He⁺ in a spherical cavity with a screening cloud: local-energy bounds

In atomic units, H = −½∇² − 2/r + 3 − 4r² acts in the 3D continuum region r < 0.5, with ψ = 0 at r = 0.5. The terms after the first two are the potential of a uniform cloud of charge −1 that fills the ball. Bound E, the second level with ℓ = 0, from both sides. Levels are counted within that sector.

Bounds, including intermediate ones, are rounded outwards (lower ones down, upper ones up). Gaps and shortfalls come from the printed numbers.

The terms 3 − 4r² are at least 2. Removing the wall at r = 0.5 lowers every level, to the Coulomb level n = 2, so E ≥ −2²/(2·2²) + 2 = 1.500. A share 0.16 of the kinetic energy holds −2/r above its level n = 1, −2/0.16. The other 0.84 sees the empty cavity, whose second level exceeds 78.95, so E ≥ 0.84·78.95 − 2/0.16 + 2 ≥ 55.81. The tangent 2/r ≤ (3/32)/r² + 32/3 turns the empty cavity's Bessel order 1/2 into 1/4. That function's second positive zero exceeds 5.906, so E ≥ 5.906²/0.5 − 32/3 + 2 ≥ 61.09.

Put r = ½x and write the radial function as f(x). On 0 < x < 1,
  Hf = [−2x f″ − 4f′ − (4 − 3x + x³)f]/x.
The boundary condition is f(1) = 0. Any such f with one simple node and a bounded local energy e = Hf/f is the second eigenfunction of H − e, with eigenvalue 0, so E lies between the extremes of e. The node is put at x = 10/21. For e to stay finite, f needs f′(0) = −f(0) (the cusp), f″(1) = −2f′(1) and f″(10/21) = −(21/5)f′(10/21).

The simplest choice is f = 1185000 − 1185000x − 8559800x² + 16101215x³ − 8675667x⁴ + 1134252x⁵ = (1 − x)(10 − 21x)(118500 + 248850x − 333395x² + 54012x³). Then e = (11101260 − 1160590x − 1334733x² − 86814x³ + 333395x⁴ − 54012x⁵)/(118500 + 248850x − 333395x² + 54012x³), which is least near x = 0.49 and greatest at x = 1, so 61.2 ≤ E ≤ 100.1.

Degree 6 allows:
  f = (1 − x)(10 − 21x)(500 + 1050x − 895x² − 852x³ + 560x⁴) = 5000 − 5000x − 31000x² + 41275x³ + 13217x⁴ − 35252x⁵ + 11760x⁶,
  f′ = −5000 − 62000x + 123825x² + 52868x³ − 176260x⁴ + 70560x⁵,
  f″ = −62000 + 247650x + 158604x² − 705040x³ + 352800x⁴,
  x·Hf = 407000x − 881600x² − 791780x³ + 2191077x⁴ − 776181x⁵ − 194071x⁶ + 22063x⁷ + 35252x⁸ − 11760x⁹,
  e = (40700 + 38010x − 46817x² − 5846x³ + 2575x⁴ + 852x⁵ − 560x⁶)/(500 + 1050x − 895x² − 852x³ + 560x⁴).
Expand both polynomials in x^j(1 − x)^(6 − j):
j | numerator | denominator | ratio
0 | 40700 | 500 | 81.4
1 | 282210 | 4050 | 69.7
2 | 753733 | 11855 | 63.6
3 | 1000986 | 16068 | 62.3
4 | 694735 | 10634 | 65.3
5 | 235446 | 3234 | 72.8
6 | 28914 | 363 | 79.7
The denominators are positive, so f has no other zero and e is a weighted mean of the ratios. Rows 3 and 0, rounded outwards, prove 62.2 ≤ E ≤ 81.4.

Degree 8 does better:
  f = (1 − x)(10 − 21x)(4200 + 8820x − 3242x² − 13493x³ + 94x⁴ + 10909x⁵ − 4263x⁶) = 42000 − 42000x − 217640x² + 150792x³ + 351141x⁴ − 177177x⁵ − 378835x⁶ + 361242x⁷ − 89523x⁸,
  f′ = −42000 − 435280x + 452376x² + 1404564x³ − 885885x⁴ − 2273010x⁵ + 2528694x⁶ − 716184x⁷,
  f″ = −435280 + 904752x + 4213692x² − 3543540x³ − 11365050x⁴ + 15172164x⁵ − 5013288x⁶,
  x·Hf = 2905680x − 2874448x² − 15343728x³ + 9720432x⁴ + 33801911x⁵ − 39626087x⁶ + 9958698x⁷ + 1618995x⁸ + 110266x⁹ − 361242x¹⁰ + 89523x¹¹,
  e = (290568 + 613316x − 243286x² − 1070107x³ + 573760x⁴ + 63272x⁵ − 12883x⁶ − 10909x⁷ + 4263x⁸)/(4200 + 8820x − 3242x² − 13493x³ + 94x⁴ + 10909x⁵ − 4263x⁶).
Expand both polynomials in x^j(1 − x)^(8 − j):
j | numerator | denominator | ratio
0 | 290568 | 4200 | 69.18
1 | 2937860 | 42420 | 69.26
2 | 12185830 | 176098 | 69.20
3 | 26621621 | 387475 | 68.71
4 | 33379755 | 486699 | 68.58
5 | 24529390 | 355415 | 69.02
6 | 10284673 | 148288 | 69.36
7 | 2255686 | 33000 | 68.35
8 | 207994 | 3025 | 68.76
Rows 7 and 6 prove 68.35 ≤ E ≤ 69.36. Subdivision sharpens that to 68.67 ≤ E ≤ 69.21, with e least near x = 0.95.

The next level in the sector is Δ ≈ 97.2 higher. Polynomials that share a numerical solution's node, near x = 0.4765, are fitted to flatten e about its energy. Checked exactly, they give:
degree | lower | upper | gap/Δ | seconds
7 | 67.7 | 69.9 | 0.023 | 0.01
9 | 68.916 | 68.991 | 7.7e-4 | 0.02
11 | 68.9552 | 68.9565 | 1.3e-5 | 0.03
13 | 68.955845 | 68.955861 | 1.6e-7 | 0.04

At E ≈ 68.96 the eigenfunction's series begins 1 − x − 5.16x² + 3.61x³ + 8.13x⁴ − 4.49x⁵, and f/42000 begins 1 − x − 5.18x² + 3.59x³ + 8.36x⁴ − 4.22x⁵. The printed f of degree 8 has ⟨r⟩ ≈ 0.2515, against 0.2515 for the eigenfunction (both uncertified). Its bounds are 0.0056 Δ apart, while its mean energy is only 2.6e-7 Δ above E (from unrounded values). With the node held at 10/21, the fit of degree 13 gives only 68.84 ≤ E ≤ 69.09, a gap of 0.0026 Δ. The comparison bounds fall short of the best upper bound by 0.69 Δ (free atom), 0.14 Δ (shared kinetic energy) and 0.081 Δ (inverse-square tangent).

Local-energy bounds on the lowest level at four values of ℓ:
ℓ | lower | upper
0 | 12.242 | 12.243
1 | 35.528 | 35.529
2 | 62.436 | 62.437
3 | 94.099 | 94.100
So E lies above the lowest levels of ℓ = 0, 1 and 2, and below every level of ℓ = 3.